14 particles with the Coulomb repulsion 1/r in a periodic 3D cell

14 identical classical particles lie in a periodic cell of volume 14, which is a right prism over a 60° rhombus, with c/a = √(8/3). They and their images interact by v(r) = 1/r, in a uniform neutralizing background. Enclose e₀, the least value of the energy per particle e.

Bounds, including those on the frustration, are rounded outwards (lower ones down, upper ones up). Gaps come from the printed bounds.

The edges are 2.147, 2.147, 3.506, and the wave exp(2πik·x) with indices (n₁ n₂ n₃) has k² = q/110.65, where q = 32n₁² + 32n₂² + 9n₃² − 32n₁n₂. Take Ewald's split v = s + w with s = erfc(√π r)/r, and let a hat denote the Fourier transform. Then e = b + ½ Σ s(r) + ½ Σ m ŵ(k). The first sum is over a particle's partners and images, averaged over particles, and the second over k ≠ 0, with m = |Σ exp(2πik·x)|²/196. The constant is b = [−ŝ(0) − w(0)]/2 = −1.5. Both sums are nonnegative, and a particle's own images give 1.03×10⁻⁷, so e₀ ≥ −1.5000.

A Bravais lattice fits if its reciprocal basis has integer indices with determinant ±14. The best found are:
basis | q | first three r (partners) | ½ Σ s | ½ Σ m ŵ | e, at most
(1 0 3) (0 2 0) (2 0 −1) | 113, 128, 137 | 1.048 (4), 1.074 (2), 1.124 (2) | 0.029799 | 0.033325 | −1.43687
(1 0 3) (1 2 −2) (2 0 −1) | 113, 132, 137 | 0.99 (2), 1.074 (2), 1.134 (2) | 0.030130 | 0.033055 | −1.43681
(1 2 −1) (1 0 3) (2 0 −1) | 105, 113, 137 | 0.954 (2), 1.074 (2), 1.081 (2) | 0.03496 | 0.03915 | −1.4258
(1 2 −1) (1 0 3) (1 −1 −2) | 105, 113, 132 | 0.954 (2), 1.029 (2), 1.102 (2) | 0.03594 | 0.03992 | −1.4241
The best of 304 numerical descents is lower by 0.00122. A particle's nearest partners average 4 at 1.03, 2 at 1.13, 2 at 1.19 and 4 at 1.21, and its verified energy gives e₀ ≤ −1.43809.

Following Delsarte and Yudin, move a function g(x) = Σ g_k cos(2πk·x)/14 from the first sum to the second. Both stay nonnegative if g lies below s summed over images and g_k ≥ −ŵ(k), and the bound rises by [g₀ − g(0)]/2. Linear programs find g, and Taylor bounds on boxes prove the inequality. Gaps are relative to the 0.0619 between b and the upper bound. Unused waves have g_k = 0, so their ½ Σ m ŵ is dropped, which is listed for the best trial on the same scale. The relaxed (dual) optimum can give an unused wave an impossible m ≤ −0.002, and the first with k² < 5.5 is named.
q up to | waves | lower bound | gap | dropped | violated | seconds
36 | 10 | −1.4958 | 93% | 53% | m(1 1 1) = −0.29 | 0.2
81 | 36 | −1.4759 | 61% | 53% | m(2 1 1) = −0.21 | 0.2
132 | 84 | −1.4657 | 45% | 23% | m(2 2 3) = −0.14 | 0.3
260 | 232 | −1.44492 | 11% | under 0.1% | m(2 2 4) = −0.20 | 0.5
393 | 390 | −1.44404 | 9.6% | under 0.1% | m(4 2 2) = −0.061 | 0.7
537 | 626 | −1.44403 | 9.6% | under 0.1% | m(4 4 3) = −0.14 | 0.9
So −1.44403 ≤ e₀ ≤ −1.43809.

Some waves of the best certificate, with m averaged over those related by symmetry (uncertified; 0 means zero within the solvers' tolerance):
indices | number | q | k | ŵ | ŵ + g_k | m, relaxed | m, trial
(0 0 1) | 2 | 9 | 0.285 | 3.03 | 3.04 | 0 | 0
(1 1 0) | 6 | 32 | 0.538 | 0.444 | 0.427 | 0 | 0
(0 0 2) | 2 | 36 | 0.570 | 0.352 | 0.331 | 0 | 0
(1 1 1) | 12 | 41 | 0.609 | 0.268 | 0.248 | 0 | 0
(1 1 2) | 12 | 68 | 0.784 | 0.0751 | 0.0524 | 0 | 0
(0 0 3) | 2 | 81 | 0.856 | 0.0436 | 0.0229 | 0 | 0
(2 1 0) | 6 | 96 | 0.931 | 0.0240 | 0.00808 | 0 | 0.015
(2 1 1) | 12 | 105 | 0.974 | 0.0170 | 0.0044 | 0 | 0
(1 1 3) | 12 | 113 | 1.011 | 0.0126 | 0 | 0.033 | 0.13
(2 2 0) | 6 | 128 | 1.076 | 0.00727 | 0 | 0.085 | 0
(2 1 2) | 12 | 132 | 1.092 | 0.00629 | 0 | 0.32 | 0.20
(2 2 1) | 12 | 137 | 1.113 | 0.00526 | 0 | 0.19 | 0.32
(0 0 4) | 2 | 144 | 1.141 | 0.00410 | 0 | 0.69 | 0
(2 2 2) | 12 | 164 | 1.217 | 0.00204 | 0 | 0.23 | 0.17
(1 1 4) | 12 | 176 | 1.261 | 0.00135 | 0 | 0.074 | 0.20
(2 1 3) | 12 | 177 | 1.265 | 0.00131 | 0 | 0.083 | 0
(1 1 6) | 12 | 356 | 1.794 | 4.03×10⁻⁶ | 0.00057 | 0 | 0.17
Over all waves, and from unrounded values, the trial's ½ Σ (ŵ + g_k) m is 29% of the gap, with 10% from (1 1 6), and its pairs' s − g is the rest.

The infinite bcc crystal has e = −1.44423. This cell provably frustrates it, by between 0.00020 and 0.0062 per particle.